Temple and Lehmann bounds for the Cornell potential for bottomonium in the d wave

In the continuum in three dimensions, H = −0.2∇² + V(r), in GeV and GeV⁻¹, for two quarks of mass 5, with V(r) = −0.25/r + 0.2r. Bound the lowest level E with ℓ = 2, using N-term polynomials in r times r³ e^(−1.25r) or in r² times r³ e^(−0.25r²) as reduced radial functions. Errors are relative to the kinetic energy.

Bounds are rounded outwards (lower ones down, upper ones up), and Temple's parameter ρ is rounded down. Errors and the gap come from the printed numbers.

Temple's bound, E ≥ ⟨H⟩ − σ²/(ρ − ⟨H⟩) with σ² = ⟨H²⟩ − ⟨H⟩², follows from (H − E)(H − ρ) ≥ 0. It needs a ρ above ⟨H⟩ and no higher than the rest of this sector's spectrum. Interval arithmetic shows V + 1.2/r² ≥ 1.726 + 0.028893672/sinh²(0.18r) − 1.5552 sech²(0.18r). That Pöschl–Teller potential, a constant plus 0.2[α²s(s − 1)/sinh²(αr) − α²b(b + 1) sech²(αr)] with α = 0.18, s = 2.67 and b = 15, adds 0.2[−α²(b − s − 2n)²] to that constant for n nodes. It therefore has its second level at 1.726 + 0.2[−(0.18·10.33)²] ≈ 1.0345, so take ρ = 1.03. For reference, node counting gives 0.7495876 < E < 0.7495877, with a kinetic energy near 0.319. The tables give the N-term Ritz upper bound, that state's variance and Temple bound, and Lehmann's lower bound. Brackets give errors from the middle of the node count's interval.

For u = r³ e^(−1.25r), Hu/u = 1.25/r − 0.3125 + 0.2r. ⟨1/r⟩ = 5/12 ≈ 0.4166667 and ⟨r⟩ = 2.8, so ⟨H⟩ ≈ 0.768333. The square is 1.5625/r² − 0.78125/r + 0.59765625 − 0.125r + 0.04r², so ⟨H²⟩ ≈ 0.325521 − 0.325521 + 0.597656 − 0.350000 + 0.358400 ≈ 0.606056 and σ² ≈ 0.015720. Temple subtracts 0.015720/0.26167 ≈ 0.06008.
With u normalized and ru added, the matrices of 1, H and H² are S ≈ [[1, 2.8], [2.8, 8.96]], H ≈ [[0.768333, 2.167], [2.167, 7.3512]] and G ≈ [[0.606056, 1.70139], [1.70139, 6.23196]]. From the unrounded entries, Ritz's equation is λ² − 1.87524λ + 0.850253 ≈ 0. Lehmann's bound, the best Temple bound in the span, is the root below ρ of det(G − ρH − λ(H − ρS)), here λ² − 2.73750λ + 1.46005 ≈ 0.
N | Ritz | its σ² | its Temple bound | Lehmann
1 | 0.769 (6.1%) | 0.0157 | 0.708 (13%) | 0.708 (13%)
2 | 0.768 (5.8%) | 0.0177 | 0.700 (16%) | 0.725 (7.7%)
3 | 0.75331 (1.2%) | 0.00293 | 0.7427 (2.2%) | 0.7469 (0.84%)
4 | 0.75013 (0.17%) | 0.00137 | 0.7452 (1.4%) | 0.7475 (0.65%)
6 | 0.749695 (0.034%) | 0.000167 | 0.74909 (0.16%) | 0.74939 (0.062%)
8 | 0.749600 (0.0039%) | 0.0000487 | 0.74942 (0.053%) | 0.749516 (0.022%)
At N = 8 (80 ms), the Ritz state's innermost 1% of probability carries 72% of σ², and its outermost 1% carries 11%. The node count's ρ = 1.041 would take Lehmann's bound to 0.749562 (0.0080%).

For u = r³ e^(−0.25r²), Hu/u = −0.25/r + 0.7 + 0.2r − 0.05r². ⟨1/r⟩ = 8√2/(15√π) ≈ 0.4255384324, ⟨r⟩ = 3.2√2/√π ≈ 2.553230595 and ⟨r²⟩ = 7, so ⟨H⟩ ≈ 0.754261511. The square is 0.0625/r² − 0.35/r + 0.39 + 0.305r − 0.03r² − 0.02r³ + 0.0025r⁴, so ⟨H²⟩ ≈ 0.012500000 − 0.148938451 + 0.390000000 + 0.778735331 − 0.210000000 − 0.408516895 + 0.157500000 ≈ 0.571279985 and σ² ≈ 0.002369558. Temple subtracts 0.002369558/0.2757385 ≈ 0.008593.
Adding r²u gives S ≈ [[1, 7], [7, 63]], H ≈ [[0.754262, 5.19686], [5.19686, 50.7952]] and G ≈ [[0.57128, 3.8529], [3.8529, 42.1615]]. From the unrounded entries, Ritz's equation is λ² − 1.825546λ + 0.8075370 ≈ 0. Lehmann's is λ² − 2.04533λ + 0.969127 ≈ 0.
N | Ritz | its σ² | its Temple bound | Lehmann
1 | 0.75427 (1.5%) | 0.00237 | 0.7456 (1.3%) | 0.7456 (1.3%)
2 | 0.75272 (0.98%) | 0.00212 | 0.7450 (1.4%) | 0.7456 (1.3%)
3 | 0.749765 (0.056%) | 0.000297 | 0.74870 (0.28%) | 0.74879 (0.25%)
4 | 0.7497567 (0.053%) | 0.0002794 | 0.74875 (0.26%) | 0.74881 (0.24%)
6 | 0.749620 (0.010%) | 0.0000893 | 0.74930 (0.090%) | 0.74932 (0.084%)
8 | 0.749599 (0.0036%) | 0.0000426 | 0.74944 (0.046%) | 0.74945 (0.043%)
At N = 8 (0.1 s), the Ritz state's innermost 1% of probability carries 65% of σ², and its outermost 1% carries 5%.

With ρ = 1.03, the tables give at best 0.749516 ≤ E ≤ 0.749599, a gap of 0.026%.